Bazley's projection for a perturbed oscillator on the line

(a) A particle on the line has H = −d²/dx² + V with V = V₀ + P, V₀ = x² and P = 2/(x² + 1)² (ħ²/2m = 1). E₀ is its lowest energy among odd states. Bound E₀ from below using only matrix elements of 1/P.
(b) As in (a), with P = 2/(x² + 4)².

Bounds are rounded outwards (lower ones down, upper ones up). Gaps and percentages come from the rounded numbers as printed.

(a) Writing ψ = xf(|x|) makes f a radial function in 3 dimensions, with ∇²f = f″ + 2f′/x and weight x². Below, x stands for |x|.

With V₀ alone the levels are eₙ = 4n + 3, so E₀ ≥ 3. As P > 0, Cauchy–Schwarz gives P ≥ Σ|φᵢ⟩(M⁻¹)ᵢⱼ⟨φⱼ| over the first few eigenfunctions, with Mᵢⱼ = (φᵢ, φⱼ/P). This leaves all other levels unmoved. Here 1/P = x⁴/2 + x² + 1/2. In units of ‖φ₀‖², integrals are averages over e^(−x²), with ⟨xⁿ⁺²⟩/⟨xⁿ⟩ = (n + 3)/2.

Start with φ₀ = e^(−x²/2):
  M₀₀ = ⟨1/2 + x² + x⁴/2⟩ = 1/2 + 3/2 + 15/8 = 31/8
The lowest level moves to 3 + 8/31 = 101/31, which is under e₁ = 7 and so bounds E₀.

Add φ₁ = (1 − 2x²/3)e^(−x²/2), of energy 7 and squared norm 2/3:
  M₀₁ = ⟨1/2 + 2x²/3 − x⁴/6 − x⁶/3⟩ = 1/2 + 1 − 5/8 − 35/8 = −7/2
  M₁₁ = ⟨1/2 + x²/3 − 11x⁴/18 − 2x⁶/9 + 2x⁸/9⟩ = 1/2 + 1/2 − 55/24 − 35/12 + 105/8 = 107/12
On this span the operator is diag(e) + M⁻¹diag(‖φ‖²) = [[7279/2141, 224/2141], [336/2141, 15235/2141]]. Its characteristic equation 2141E² − 22514E + 51761 = 0 has no root below 3.39, which is under e₂ = 11 and so bounds E₀.

Upper bound. Take f = (1 + x²)φ with φ = e^(−3x²/4), where the prefactor cancels the denominator of P. Averaging over the normalized φ², ⟨xⁿ⁺²⟩/⟨xⁿ⟩ = (n + 3)/3, so ⟨x²⟩ = 1, ⟨x⁴⟩ = 5/3 and ⟨x⁶⟩ = 35/9. Then
  norm = ⟨x⁴ + 2x² + 1⟩ = 5/3 + 2 + 1 = 14/3
  kinetic = ⟨9x⁶/4 − 3x⁴/2 + x²/4⟩ = 35/4 − 5/2 + 1/4 = 13/2
  potential = ⟨x⁶ + 2x⁴ + x² + 2⟩ = 35/9 + 10/3 + 1 + 2 = 92/9
and E₀ ≤ (13/2 + 92/9)/(14/3) = 43/12 < 3.584.

So 3.390 ≤ E₀ ≤ 3.584, a gap of 38% of the shift that P causes (0.514). Numerically (uncertified) E₀ ≈ 3.5140. On the same scale the lower bounds 3.000, 3.258 and 3.390 miss it by 100%, 50% and 24%, and the upper by 14%.

(b) With V₀ alone the levels are eₙ = 4n + 3, so E₀ ≥ 3. Here 1/P = x⁴/2 + 4x² + 8.

Start with φ₀ = e^(−x²/2):
  M₀₀ = ⟨8 + 4x² + x⁴/2⟩ = 8 + 6 + 15/8 = 127/8
The lowest level moves to 3 + 8/127 = 389/127, which is under e₁ = 7 and so bounds E₀.

Add φ₁ = (1 − 2x²/3)e^(−x²/2), of energy 7 and squared norm 2/3:
  M₀₁ = ⟨8 − 4x²/3 − 13x⁴/6 − x⁶/3⟩ = 8 − 2 − 65/8 − 35/8 = −13/2
  M₁₁ = ⟨8 − 20x²/3 − 23x⁴/18 + 10x⁶/9 + 2x⁸/9⟩ = 8 − 10 − 115/24 + 175/12 + 105/8 = 251/12
On this span the operator is diag(e) + M⁻¹diag(‖φ‖²) = [[85471/27821, 416/27821], [624/27821, 195763/27821]]. Its characteristic equation 27821E² − 281234E + 601409 = 0 has no root below 3.072, which is under e₂ = 11 and so bounds E₀.

Upper bound. Take f = (4 + x²)φ with φ = e^(−2x²/3), where the prefactor cancels the denominator of P. Averaging over the normalized φ², ⟨xⁿ⁺²⟩/⟨xⁿ⟩ = 3(n + 3)/8, so ⟨x²⟩ = 9/8, ⟨x⁴⟩ = 135/64 and ⟨x⁶⟩ = 2835/512. Then
  norm = ⟨x⁴ + 8x² + 16⟩ = 135/64 + 9 + 16 = 1735/64
  kinetic = ⟨16x⁶/9 + 80x⁴/9 + 100x²/9⟩ = 315/32 + 75/4 + 25/2 = 1315/32
  potential = ⟨x⁶ + 8x⁴ + 16x² + 2⟩ = 2835/512 + 135/8 + 18 + 2 = 21715/512
and E₀ ≤ (1315/32 + 21715/512)/(1735/64) = 8551/2776 < 3.0804.

So 3.0720 ≤ E₀ ≤ 3.0804, a gap of 11% of the shift that P causes (0.0739). Numerically (uncertified) E₀ ≈ 3.07394. On the same scale the lower bounds 3.0000, 3.0629 and 3.0720 miss it by 100%, 15% and 2.6%, and the upper by 8.7%.